Bounds from closed walks for the mass-imbalanced Hubbard model on the square-octagon lattice at n = 1

Spin-½ electrons move on an infinite two-dimensional lattice with sites A, B, C and D in each cell. Each cell's bonds, with the far end's cell offset in brackets, are of two types:
  α (in squares): A–B, A–D, B–C, C–D, with t↑ = 1, t↓ = 0.8
  β (between squares): A–C(1,0), B–D(0,1), with t↑ = 1.5, t↓ = 1.2
Each site has three bonds.

  H = Σ_bonds [−t↑ T↑_ij − t↓ T↓_ij] + Σ_sites U d_i,

with T↑_ij = c†_i↑ c_j↑ + h.c., T↓_ij = c†_i↓ c_j↓ + h.c., n_i = n_i↑ + n_i↓ and d_i = n_i↑ n_i↓. Here U = 16. There is n = 1 electron per site, with any magnetization, and e is the ground-state energy per site. What do closed walks prove about e and ⟨d⟩?

Bounds are rounded outwards (lower ones down, upper ones up). Gaps come from the printed bounds, as does the percentage after “at least”, which is rounded down.

The Langer–Mattis bound. The lattice is bipartite, so averaging over particle–hole conjugation makes every ⟨n_iσ⟩ = ½. Then b_iσ = (2n_i,−σ − 1)c_iσ has {b, b†} = 1 and ⟨{c, b†}⟩ = 0, so c and b obey Pauli's principle as two orbitals would. Since d = (c†b + b†c)/4 + n_σ/2, H is quadratic in them apart from U/4 per site, and a level ε of the spin-up hopping matrix gives the block [[ε, 20/9], [20/9, 0]] for spin up and 0.8 times that for spin down, with U shared in the ratio of the hoppings. Filling the negative levels gives
  e ≥ 4 − avg √(0.81ε² + 16),
where avg is the mean over that matrix's spectrum. The Fermi sea of the mean hopping in a staggered magnetic field ±Δ has ⟨d_i⟩ = ¼ − m_i², m_i being its staggered shift of ⟨n_i↑⟩. With |U|m² ≥ 2Δm − Δ²/|U|,
  e ≤ 4 + Δ²/16 − avg √(0.81ε² + Δ²).

At wave vector k the levels solve ε⁴ − 8.5ε² + (6 cos k₁ + 6 cos k₂)ε + 5.0625 − 4.5 cos(k₁ + k₂) − 4.5 cos(k₁ − k₂) = 0. Let w count the walks of j steps to each site, weighted by the product of their t. Then Σw², averaged over the start, is M_2j = avg ε^2j.
  From A (and likewise B, C and D), by j:
    1: 1.5 on C(1,0); 1 on B, D. Σw² = 4.25.
    2: 4.25 on A; 2 on C; 1.5 on B(0,−1), D(0,1), B(1,0), D(1,0). Σw² = 31.0625.
    3: 9.375 on C(1,0); 8.5 on B, D; 3 on A(−1,0), A(1,0); 2.25 on B(1,−1), D(1,1); 1.5 on A(0,−1), C(0,−1), A(0,1), C(0,1). Σw² ≈ 269.52.
    4: 31.0625 on A; 21.5 on C; 15.75 on B(0,−1), D(0,1), B(1,0), D(1,0); 4.5 on C(1,−1), C(1,1), C(2,0); 3 on B(−1,0), D(−1,0), D(0,−1), B(0,1); 2.25 on A(−1,−1), A(−1,1), A(1,−1), A(1,1). Σw² ≈ 2536.4.
Carried on to j = 6, this gives M_2 = 4.25, M_4 = 31.0625, M_6 ≈ 269.52, M_8 ≈ 2536.4, M_10 ≈ 25091 and M_12 ≈ 257060. Numbers marked ≈ are rounded from exact fractions, which the later steps use.

In x = ε², the square root has negative even derivatives and positive odd ones. So Gauss's quadrature overestimates its mean, and Radau's, with an extra node at x = 0, underestimates it.
  One Gauss node, at M_2: e ≥ 4 − √(0.81 × 4.25 + 16) ≥ −0.4094.
  One Radau node, at M_4/M_2 = 497/68 with weight M_2²/M_4 = 289/497, and Δ = 7.8: 4 + 3.8025 − (208/497) × 7.8 − (289/497)√(0.81 × 497/68 + 60.84) gives e ≤ −0.2130.
More nodes are zeros of the orthogonal polynomials P_(j+1) = εP_j − a_j P_(j−1), with a_j = 4.25, 52/17, 2889/884, 11509/4173, ≈3.7947, ≈2.7424. An equation with ≈ has rounded coefficients, and the nodes solve the exact one. Each sum is of weight × square root, and its bound is certified from unrounded values.
  Gauss, to M_6: 208x² − 2200x + 2889 = 0 at 1.53634 and 9.04058; 0.63838 × 4.15264 + 0.36162 × 4.82938 ≈ 4.39736, so e ≥ −0.3974.
  Radau, to M_8, Δ = 7.8: 5136x² − 68488x + 174865 = 0 at 3.44132 and 9.89357; 0.24778 × 7.80000 + 0.49473 × 7.97668 + 0.25749 × 8.29782 ≈ 8.01559, so e ≤ −0.2130.
  Gauss, to M_10: x³ − 17.13x² + 74.183x − 52.707 ≈ 0 at 0.88019, 5.64881 and 10.60062; 0.47210 × 4.08815 + 0.35575 × 4.53603 + 0.17215 × 4.95848 ≈ 4.39731, so e ≥ −0.3974.
  Radau, to M_12, Δ = 7.8: x³ − 19.872x² + 110.75x − 146.08 ≈ 0 at 1.91142, 6.92526 and 11.03529; 0.15838 × 7.80000 + 0.41641 × 7.89862 + 0.30128 × 8.15165 + 0.12393 × 8.35336 ≈ 8.01559, so e ≤ −0.2130.
Walks of 16, 24 or 32 steps give −0.3974 ≤ e ≤ −0.2130, in <0.1 s. By Radau's rule the lower formula is at most −0.3973.

Anderson's bound instead spreads one cell of H − μN over equivalent terms of an operator h on the sites A00 B00 C00 D00 D01 C10, numbered from 1, and takes its lowest level over all particle numbers. Sites are named by position, so B10 is site B of cell (1,0). The best weights, at μ = 8, round to
  h = −1.75 T↓_12 − 1.45(T↓_14 + T↓_23)/2 − 2.4(T↓_16 + T↓_25)/2 − 2.15 T↑_12 − 1.84(T↑_14 + T↑_23)/2 − 0.01 T↑_34 − 3(T↑_16 + T↑_25)/2 + 58.52(d_1 + d_2)/2 − 0.1(d_3 + d_4)/2 + 5.58(d_5 + d_6)/2 − 29.26(n_1 + n_2)/2 + 0.05(n_3 + n_4)/2 − 2.79(n_5 + n_6)/2.
With 0, 1, 2, … electrons the lowest levels are about 0.00, −16.97, −30.14, −31.74, −33.283, −33.282, −33.293, −33.282, −33.283, −31.74, −30.14, −16.97, 0.00. The proved minimum gives e ≥ [−33.2927 + 8 × 4]/4 ≥ −0.3232. A separate certificate, not shown, has less rounded coefficients, and its own minimum over all particle numbers gives −0.3218.
Below, U varies, and the best bounds' gap is relative to |upper bound|.
U | Langer–Mattis | cluster | upper bound | gap
4 | −0.9891 | −1.0638 | −0.7509 | 32%
8 | −0.6774 | −0.6373 | −0.4144 | 54%
16 | −0.3974 | −0.3218 | −0.2130 | 51%
32 | −0.2105 | −0.1574 | −0.1073 | 47%
64 | −0.1070 | −0.0774 | −0.0537 | 44%
The cluster is better at U = 8, 16, 32 and 64. At large U the two formulas tend to −6.885/|U| and −3.4425/|U|.

At U = 16, a matrix-product state of bond dimension 120 on independent strips improves the upper bound to −0.2718, so at least 31% of the gap between the two 32-step bounds lies on the upper side. Thus −0.3218 ≤ e ≤ −0.2718. The lower bound comes from the separate certificate for the cluster. Since e is concave in U with slope ⟨d⟩, the chord to U = 32 gives ⟨d⟩ ≥ (−0.1574 + 0.2718)/16 ≥ 0.007, and that to U = 8 gives ⟨d⟩ ≤ (−0.2718 + 0.6373)/8 ≤ 0.046. Uncertified, the lower formula's slope is 0.021, and the best trial state has 0.016.